Closed-walk bounds for the Kitaev model on a bond-depleted kagome lattice, K = (1, 1)

Spins 1/2, with their three Pauli matrices Γ, sit on an infinite kagome lattice with 1/3 of its bonds removed. Its 2D cell has nine sites (A1 to A6, B1 to B3), and A5(−1,1) is A5 shifted by (−1,1) cells. Each cell's twelve bonds form two symmetry classes:
class 1, K₁ = 1: A1–B1, A2–B2, A3–B1, A4–B3, A5–B3, A6–B2 (making three-site paths)
class 2, K₂ = 1: A1–A2, A1–A5(−1,1), A2–A4(0,1), A3–A4, A3–A6(−1,0), A5–A6 (making hexagons)
A site uses a different Γ for each of its bonds in H = Σ K ΓᵢΓⱼ. Bound the ground-state energy per site, e, without assuming a flux sector.

Bounds are rounded outwards (lower ones down, upper ones up), and any percentage after “over” down. Gaps come from the printed bounds.

Kitaev's mapping turns H into free Majorana fermions with conserved bond signs uᵢⱼ = −uⱼᵢ = ±1. For the best signs, e = −⟨|ε|⟩/2, averaged over the eigenvalues ε of Mᵢⱼ = iKuᵢⱼ. Row sums show |ε| ≤ 3. The moments μₙ = ⟨εⁿ⟩ count closed walks, and odd loops cancel against their reverses. Let w₁ be the mean product of iu around these loops, from −1 (π flux) to 1:
w₁: A1–A2–A4(0,1)–A3(0,1)–A6(−1,1)–A5(−1,1), one hexagon a cell
With ΣK² = 3 at A1 and 2 at B1,
  μ₂ = 8/3
  μ₄ = 12
  μ₆ = 188/3 + (4/3)w₁
  μ₈ = 1052/3 + (64/3)w₁
  μ₁₀ = 6128/3 + (680/3)w₁

Cauchy–Schwarz gives e ≥ −√μ₂/2 ≥ −0.8165. An even polynomial that touches t = |ε| from above at 1 and 5/2 uses more:
  1475 + 2211t² − 272t⁴ + 16t⁶ − 3430t = (t − 1)²(2t − 5)²(59 + 28t + 4t²) ≥ 0.
Averaging gives 3430⟨|ε|⟩ ≤ 15329/3 + (64/3)w₁, which is at most 5131, at w₁ = 1. So e ≥ −733/980 > −0.7480.

For a trial sector, take u = 1 along each bond as listed, but −1 on A3–A6(−1,0) and A2(0,1)–A4(0,2), repeated by (1,0) and (1,−2). Then w₁ = 1, and this sector has μ₄ = 12 and μ₆ = 64. Hölder's inequality gives e ≤ −√(μ₂³/μ₄)/2 ≤ −0.6285, and polynomials under |ε| of degree 8, 12, 16, 20 and 60 give −0.6869, −0.7022, −0.7090, −0.7135 and −0.7218. An uncertified band sum is −0.7221.

Any even polynomial above |ε| on [0, 3] bounds e from below once every loop is given its worst flux. A linear program picks one of each degree, and Sturm's theorem checks it. The last two columns describe the uncertified optimum, and like the gap they use the loop relations.
degree | loop types | e ≥ | with loop relations | relative gap to −0.7218 | touches at t | w₁
2 | 0 | −0.8165 | −0.8165 | 13% | 1.6 | –
4 | 0 | −0.7765 | −0.7765 | 7.6% | 1.4, 3.0 | –
6 | 1 | −0.7468 | −0.7468 | 3.5% | 1.0, 2.4 | 1
8 | 1 | −0.7407 | −0.7407 | 2.6% | 0.9, 2.2, 3.0 | 1
10 | 1 | −0.7311 | −0.7311 | 1.3% | 0.6, 1.8, 2.5 | 1
12 | 1 | −0.7293 | −0.7293 | 1.0% | 0.6, 1.7, 2.5, 3.0 | 1
14 | 2 | −0.7270 | −0.7270 | 0.72% | 0.5, 1.5, 2.2, 2.6 | 1
16 | 4 | −0.7266 | −0.7262 | 0.61% | 0.5, 1.4, 2.0, 2.6, 3.0 | 1
18 | 6 | −0.7255 | −0.7247 | 0.40% | 0.4, 1.2, 1.8, 2.4, 2.6 | 1
20 | 10 | −0.7252 | −0.7243 | 0.35% | 0.4, 1.1, 1.8, 2.4, 2.6, 3.0 | 1
The 81 loop relations at degree 20 are the linear inequalities that follow when two loops' signs fix that of a third.

The best lower bound is the table's entry for degree 20 with loop relations, from a separate polynomial that isn't printed. So −0.7243 ≤ e ≤ −0.7218. At degree 20 with the loop relations, w₁ ≤ −0.47 would force e ≥ −0.7217, so over 26% of those hexagons have zero flux. The 0.0025 between the bounds is too wide for this energy argument to fix the sign of w₁.